Relaxation rate of a kinetically constrained three-state chain

In equilibrium the sites of an infinite chain independently hold 0, 1 or 2, with probabilities 1/4, 1/2 and 1/4. Site i is redrawn at rate 1 in the surroundings 0·1, 0·2, 1·1, 2·1 and at rate 2 in the surroundings 0·0, 1·2 (the dot is site i), and is frozen otherwise. Bound the generator's gap Δ.

All bounds are rounded outwards (lower ones down, upper ones up). The percentage width comes from the printed bounds, as does the percentage after “at least”, which is rounded down.

Minus the generator is H = Σhᵢ, where hᵢ = g(1 − average over site i), and the rate g depends on the context, which is written with a dot for that site. A site with 1 on its right is always mobile, so that string can spread to free any site, and only constants are invariant.

On 2 free sites (in parentheses) between fixed ones, the slowest blocks of H are
0(00,01,02,10,11,12,20,21,22)0: [[12,−4,−2,−4,0,0,−2,0,0], [−2,7,−2,0,−2,0,0,−1,0], [−2,−4,9,0,0,−2,0,0,−1], [−2,0,0,4,0,0,−2,0,0], [0,−1,0,0,2,0,0,−1,0], [0,0,−1,0,0,2,0,0,−1], [−2,0,0,−4,0,0,6,0,0], [0,−1,0,0,−2,0,0,3,0], [0,0,−1,0,0,−2,0,0,3]]/4, characteristic polynomial x(x − 1)²(x − 2)(2x² − 6x + 1)(8x³ − 40x² + 43x − 8), eigenvalues 0, (3 − √7)/2, 0.235, 1 (×2), 1.19, …
1(00,01,02,11,12,21,22)0: [[6,−4,−2,0,0,0,0], [−2,7,−2,−2,0,−1,0], [−2,−4,12,0,−4,0,−2], [0,−1,0,2,0,−1,0], [0,0,−2,0,4,0,−2], [0,−1,0,−2,0,3,0], [0,0,−2,0,−4,0,6]]/4, characteristic polynomial x(x − 1)(x − 2)(8x⁴ − 56x³ + 120x² − 82x + 13), eigenvalues 0, 0.225, 0.861, 1, 2, …

Upper bounds. A test function Σₓe^(ikx)uₓ gives Δ ≤ f/S, its Dirichlet form over its variance, per site. Below, [w] is 1 where the string w occurs and 0 elsewhere. For u = [20] at k = π, f sums probability × rate × |change|² over one direction of each move that contributes: 0(2→0)0 1/64 × 1/2 × 1; 0(2→1)0 1/64 × 1 × 1; 2(1→0)1 1/16 × 1/4 × 1; 2(2→0)1 1/32 × 1/4 × 1. S is the Fourier sum of the covariances at all distances. The best few distinct bounds from each length of string, with k the best multiple of π/2 or π/3 for each u:
u | mean | covariance at distance 0, 1, … | k | S | f | Δ ≤
[0] | 1/4 | 3/16 | 0 | 3/16 | 45/256 | 15/16
[10] | 1/8 | 7/64, −1/64 | π | 9/64 | 1/8 | 8/9
[20] | 1/16 | 15/256, −1/256 | π | 17/256 | 3/64 | 12/17
[120] | 1/32 | 31/1024, −1/1024, −1/1024 | π/2 | 33/1024 | 1/32 | 32/33
[222] | 1/64 | 63/4096, 15/4096, 3/4096 | 0 | 99/4096 | 21/1024 | 28/33
Optimizing u on 1, 2, 3, 4, 5 sites (2, 6, 18, 54, 162 parameters, 0.1 s) gives Δ ≤ 15/16, 0.493, 0.348, 0.329, 0.326 at k = 0, π, π, π, π.

Lower bounds. Let εₘ be the least nonzero level of m consecutive terms with the worst fixed boundary. Terms more than 1 apart commute, so their products are ≥ 0, and ‖h‖ ≤ 2. Squaring the block and adding its translates, as Knabe did, then gives Δ ≥ (mεₘ − 2)/(m − 1), which no length below makes positive. More flexibly, a semidefinite program makes Σᵢⱼhᵢhⱼ/(m − |i − j|) − γΣhᵢ/m + Y⊗1 − 1⊗Y ≥ 0 on the block, where Y acts on the excited states of m − 1 terms, within each class of strings that they connect. Over all translates Y cancels and only distant products are missing, so H² ≥ γH and Δ ≥ γ.
m | largest matrix | εₘ ≥ | that boundary | unknowns in Y | γ | seconds
2 | 9 | 0.1771 | 0…0 | 18 | fails (≈ −1.2) | 0.04
3 | 27 | 0.0489 | 1…0 | 260 | 0.0264 | 0.2
4 | 81 | 0.0540 | 1…0 | 3009 | 0.0624 | 7
5 | 243 | 0.0551 | 1…0 | – | not run | 0.3

What mattered at m = 3. Each version of that inequality is limited by a worst block state (uncertified), whose products at distance 0, 1, … add up to about the best γ, in units of its energy. With Y = 0 it has 12, 52, 36% of its energy on successive terms, whereas Y forces equal shares.
version | % of its energy in the leading contexts | products by distance | γ
Y = 0 | 0·0: 75, 0·1: 9, 1·2: 8, 1·1: 4, the rest: 4 | 1.823, −2.622, ≈0 | none
no products beyond distance 1 | 0·0: 97, 0·1: 1, 0·2: 1, 1·1: <1, the rest: 1 | 1.970, −3.055 | none
full | 2·1: 79, 1·1: 8, 0·0: 4, 0·1: 3, the rest: 6 | 1.0676, −1.1340, 0.0928 | 0.0264

So 0.0624 ≤ Δ ≤ 0.326, a width of 81% of the upper bound. The level ε₅ ≤ 0.0552, with <1, 3, 23, 49, 25% of its energy on successive terms, lies at least 11% below Δ: the ends put it inside the bulk gap.